The best order of 8 unequal line charges on a ring

8 classical particles move on a circle of radius 1: 4 of kind A (charge q = 1), 2 of kind B (charge q = 3) and 2 of kind C (charge q = 9). A pair at chord distance r adds −qq′ ln r. Find the order in the ground state, and enclose its energy E₀.

Bounds, including the cost of other orders, are rounded outwards (lower ones down, upper ones up), and the closest rival's energy down and its slack up. Percentages come from the printed bounds.

Clusters first. Each pair is best off diametrically opposite, which gives AA 6 × (−0.6931), AB 8 × (−2.0794), AC 8 × (−6.2383), BB 1 × (−6.2383), BC 4 × (−18.715), CC 1 × (−56.1449). So E₀ ≥ −207.95. The sum of a triple's three such pair energies has the minimum (certified as below) AAA −1.648 (×4), AAB −4.038 (×12), AAC −11.878 (×12), ABB −8.697 (×4), ABC −24.071 (×16), ACC −62.834 (×4), BBC −36.343 (×2), BCC −78.271 (×2). Each pair lies in 6 triples, and dividing the total by 6 gives E₀ ≥ −183.02. The 70 clusters of 4, divided by 15, give −165.09. The 56 clusters of 5, divided by 20, give −150.97.

In a fixed cyclic order a pair's angle θ stays between 0 and 2π, and with r = 2 sin(θ/2) its energy has a second derivative of at least (1/4)qq′. Under shifts δ with Σqδ = 0, the pairs' Taylor terms ½ × (1/4)qq′(δ − δ′)² add up to (7/2)Σqδ², as Σq = 28. So trial angles with net torques G (per radian) bound their whole order by E ≥ E_trial − Σ (1/14)G²/q. Take ABACABAC at 0, 31, 63, 121, 180, 211, 243, 301 degrees. For each later particle, a row gives the distance, the pair energy and the torque on that particle, each calculated from the angles.
A₁ | 0.534, 1.8794, 5.409 | 1.045, −0.044, 0.816 | 1.741, −4.9886, 2.546 | 2, −0.6931, 0 | 1.927, −1.9683, −0.416 | 1.705, −0.5337, −0.306 | 0.985, 0.1374, −7.954
B₂ | 0.551, 1.7866, 5.231 | 1.414, −9.3575, 13.5 | 1.927, −1.9683, 0.416 | 2, −6.2383, 0 | 1.923, −1.9609, −0.43 | 1.414, −9.3575, −13.5
A₃ | 0.97, 0.2777, 8.118 | 1.705, −0.5337, 0.306 | 1.923, −1.9609, 0.43 | 2, −0.6931, 0 | 1.749, −5.0326, −2.494
C₄ | 0.985, 0.1374, 7.954 | 1.414, −9.3575, 13.5 | 1.749, −5.0326, 2.494 | 2, −56.1449, 0
A₅ | 0.534, 1.8794, 5.409 | 1.045, −0.044, 0.816 | 1.741, −4.9886, 2.546
B₆ | 0.551, 1.7866, 5.231 | 1.414, −9.3575, 13.5
A₇ | 0.97, 0.2777, 8.118
particle | G | slack
A₁ | −0.095 | 0.00064
B₂ | 0.192 | 0.00088
A₃ | −0.313 | 0.0070
C₄ | 0.216 | 0.00037
A₅ | −0.095 | 0.00064
B₆ | 0.192 | 0.00088
A₇ | −0.313 | 0.0070
C₈ | 0.216 | 0.00037
The rows' pair energies sum to −6.2109 − 27.0959 − 7.9426 − 70.3976 − 3.1532 − 7.5709 + 0.2777. The minimum for ABACABAC is therefore in [−122.112, −122.093].

trial for ABACABAC | lower | upper | gap/(Σ_pairs qq′)
equal spacing | −130 | −119 | 3.7%
equilibrium rounded to 5° | −122.42 | −121.98 | 0.15%
equilibrium rounded to 1° | −122.112 | −122.093 | 0.0063%
equilibrium rounded to 0.1° | −122.09846 | −122.09830 | 5.3×10⁻⁵%
Here Σ_pairs qq′ = 300. Measured from the final upper bound, the cluster bounds leave 29%, 20%, 14% and 9.6%.

The closest rival, AABCABAC, taken at 0, 18, 48, 122, 181, 212, 244, 302, has the torques −0.155, 0.124, 0.151, −0.023, −0.094, 0.196, −0.312, 0.113, so it can't go below its energy less its slack, −122.0095 − 0.0120 = −122.0215. Certifying all 33 orders (up to rotation and reflection) at their equilibria, in interval arithmetic, took 0.06 s. The table has the lowest 14 and the highest two.
rank | order | spacings, each to the nearest degree | E, at least
1 | ABACABAC | 31, 31, 59, 59, 31, 31, 59, 59 | −122.09835
2 | AABCABAC | 18, 30, 74, 59, 31, 31, 59, 58 | −122.0124
3 | AACABBAC | 20, 59, 58, 31, 42, 31, 58, 59 | −121.987
4 | AABACABC | 18, 29, 31, 58, 59, 32, 75, 58 | −121.982
5 | AABACBAC | 18, 29, 31, 58, 75, 32, 59, 57 | −121.982
6 | AAACABBC | 18, 18, 58, 59, 31, 43, 74, 58 | −121.976
7 | AABCAABC | 18, 30, 74, 58, 18, 30, 74, 58 | −121.927
8 | AABCBAAC | 18, 30, 74, 74, 30, 18, 58, 58 | −121.926
9 | AACABABC | 20, 59, 58, 31, 29, 30, 73, 60 | −121.898
10 | AAACBABC | 18, 18, 58, 73, 30, 30, 73, 58 | −121.897
11 | AABBCAAC | 18, 29, 43, 74, 60, 20, 59, 57 | −121.890
12 | AAAACBBC | 18, 17, 18, 57, 74, 44, 74, 57 | −121.876
13 | AAABCABC | 18, 17, 29, 73, 59, 32, 74, 57 | −121.860
14 | AAABCBAC | 18, 17, 29, 73, 75, 32, 59, 57 | −121.859
32 | AAABACCB | 16, 16, 28, 30, 58, 110, 73, 28 | −121.101
33 | AAAABCCB | 16, 16, 16, 28, 73, 110, 73, 28 | −120.95
The first equilibrium's energy is at most −122.09834. So −122.09835 ≤ E₀ ≤ −122.09834, and the ground state is ABACABAC. Any inequivalent order costs at least 0.085 more, about 0.028% of Σ_pairs qq′.